Free energy of a spin-1/2 Heisenberg cluster of seven sites

Quantum spins a, b, c, d, e, f, g of size 1/2 have H = ΣJ S·S′ = a·c + a·e + a·f + b·d + c·d + d·e − (a·d + b·c + b·g + e·f). With ħ and Boltzmann's constant 1, bound F = −T ln Z at T = 1/2.

Bounds are rounded outwards (lower ones down, upper ones up), and the gaps between them come from the printed numbers.

There are 2⁷ = 128 states. With X = S(S + 1) = 3/4, the means mₙ of Hⁿ over them are m₁ = 0, m₂ = ΣJ²XX′/3 = (6×(3/4)² + 4×(3/4)²)/3 = 15/8 and, with four triangles, acd, ade, aef and bcd, m₃ = (2/3)ΣΠ(JX) − ΣJ³XX′/6 = (2/3)(−4×27/64) − (9/8)/6 = −21/16. Exact integer traces give the next ones as 303/32, −1005/64, 18807/256, −2793/16.

Adding angular momenta, a·(c + e + f) ≥ −5/4, −a·d ≥ −1/4, −b·(c + g) ≥ −1/2, d·(b + c + e) ≥ −5/4 and −e·f ≥ −1/4, so H ≥ −7/2. Likewise a·(c + e + f) ≤ 3/4, −a·d ≤ 3/4, −b·(c + g) ≤ 1, d·(b + c + e) ≤ 3/4 and −e·f ≤ 3/4, so H ≤ 4.

Z/128 is the mean over the spectrum of φ(x) = exp(−2x), whose derivatives alternate in sign. A Gauss, Radau or Lobatto rule replaces the spectrum by a few weighted nodes with the same first K moments. It fixes none, one or both of those two ends as nodes, and the others are the roots of an orthogonal polynomial. By Hermite's remainder it overestimates Z if it has a node at −7/2, and otherwise underestimates it.
K = 2: Radau gives (15/113) φ(−7/2) + (98/113) φ(15/28) ≈ 145.6 + 0.3, so F ≥ −4.918.
   Radau gives (128/143) φ(−15/32) + (15/143) φ(4) ≈ 2.286 + 4×10⁻⁵, so F ≤ −2.839.
K = 3: Lobatto gives (677/7150) φ(−7/2) + 0.8625 φ(18/97) + (317/7400) φ(4) ≈ 103.8 + 0.6 + 1×10⁻⁵, so F ≥ −4.751.
   Gauss, from the roots of 40x² + 28x − 75, gives 0.3762 φ((−7 − √799)/20) + 0.6238 φ((−7 + √799)/20) ≈ 12.79 + 0.07, so F ≤ −3.703.
K = 4: Radau, from the roots of 317x² − 154x − 393, gives 0.04998 φ(−7/2) + 0.4995 φ(−0.8967) + 0.4505 φ(1.383) ≈ 54.81 + 3.00 + 0.03, so F ≥ −4.455.
   Radau, from the roots of 1354x² + 1807x − 2136, gives 0.28259 φ(−2.0895) + 0.7024 φ(0.7550) + 0.01505 φ(4) ≈ 18.45 + 0.16 + 5×10⁻⁶, so F ≤ −3.887.
K = 5: Lobatto, from the roots of 8126x² + 481x − 10896, gives 0.041587 φ(−7/2) + 0.4115 φ(−1.188) + 0.5409 φ(1.129) + 0.005978 φ(4) ≈ 45.606 + 4.428 + 0.057 + 2×10⁻⁶, so F ≥ −4.383.
   Gauss, from the roots of 1074x³ + 1411x² − 4436x − 1236, gives 0.13768 φ(−2.6901) + 0.54863 φ(−0.26124) + 0.3137 φ(1.638) ≈ 29.89 + 0.93 + 0.01, so F ≤ −4.140.
K = 6: Radau, from the roots of x³ − 0.46597x² − 3.2657x + 1.0556, gives 0.03132 φ(−7/2) + 0.2436 φ(−1.748) + 0.5321 φ(0.3187) + 0.1930 φ(1.895) ≈ 34.35 + 8.03 + 0.28 + 0.004, so F ≥ −4.303.
   Radau, from the roots of x³ + 2.0743x² − 3.1154x − 2.3506, gives 0.10517 φ(−2.8738) + 0.4791 φ(−0.5891) + 0.4130 φ(1.389) + 0.002746 φ(4) ≈ 32.96 + 1.56 + 0.03 + 9×10⁻⁷, so F ≤ −4.197.

Twenty traces took <0.01 s. Gaps are relative to −T ln 128 − F, which is 1.84 at the last row's midpoint, and some odd K are skipped.
K | F ≥ | F ≤ | gap
6 | −4.303 | −4.197 | 5.8%
7 | −4.286 | −4.249 | 2.0%
8 | −4.269 | −4.256 | 0.71%
9 | −4.2649 | −4.2609 | 0.22%
10 | −4.26239 | −4.26152 | 0.047%
12 | −4.261946 | −4.261900 | 0.0025%
14 | −4.2619274 | −4.2619254 | 0.00011%
15 | −4.26192681 | −4.26192640 | 2.2×10⁻⁵%
For the lower bound at K = 6, the bond-by-bond floor −11/2 gives −4.686, and the floor −3.36 from a certified diagonalization gives −4.284.

The susceptibility has χT = tr M²e^(−H/T)/Z, with M = ΣSᶻ. The same rules bound that trace, on the spectrum weighted by M², and it is divided by the opposite bound on Z. The mean of M² over all states is ΣX/3 = 7/4, that of M²H is (2/9)ΣJXX′ = 1/4, and higher powers of H give 77/32, −83/64, 1303/128, −4341/256. With K = 12:
T | F ≥ | F ≤ | χT ≥ | χT ≤
2 | −10.218 | −10.217 | 1.536 | 1.537
1 | −5.898 | −5.897 | 1.284 | 1.285
1/2 | −4.262 | −4.261 | 1.087 | 1.088
1/4 | −3.735 | −3.731 | 1.11 | 1.14
1/8 | −3.55 | −3.51 | 0.99 | 1.47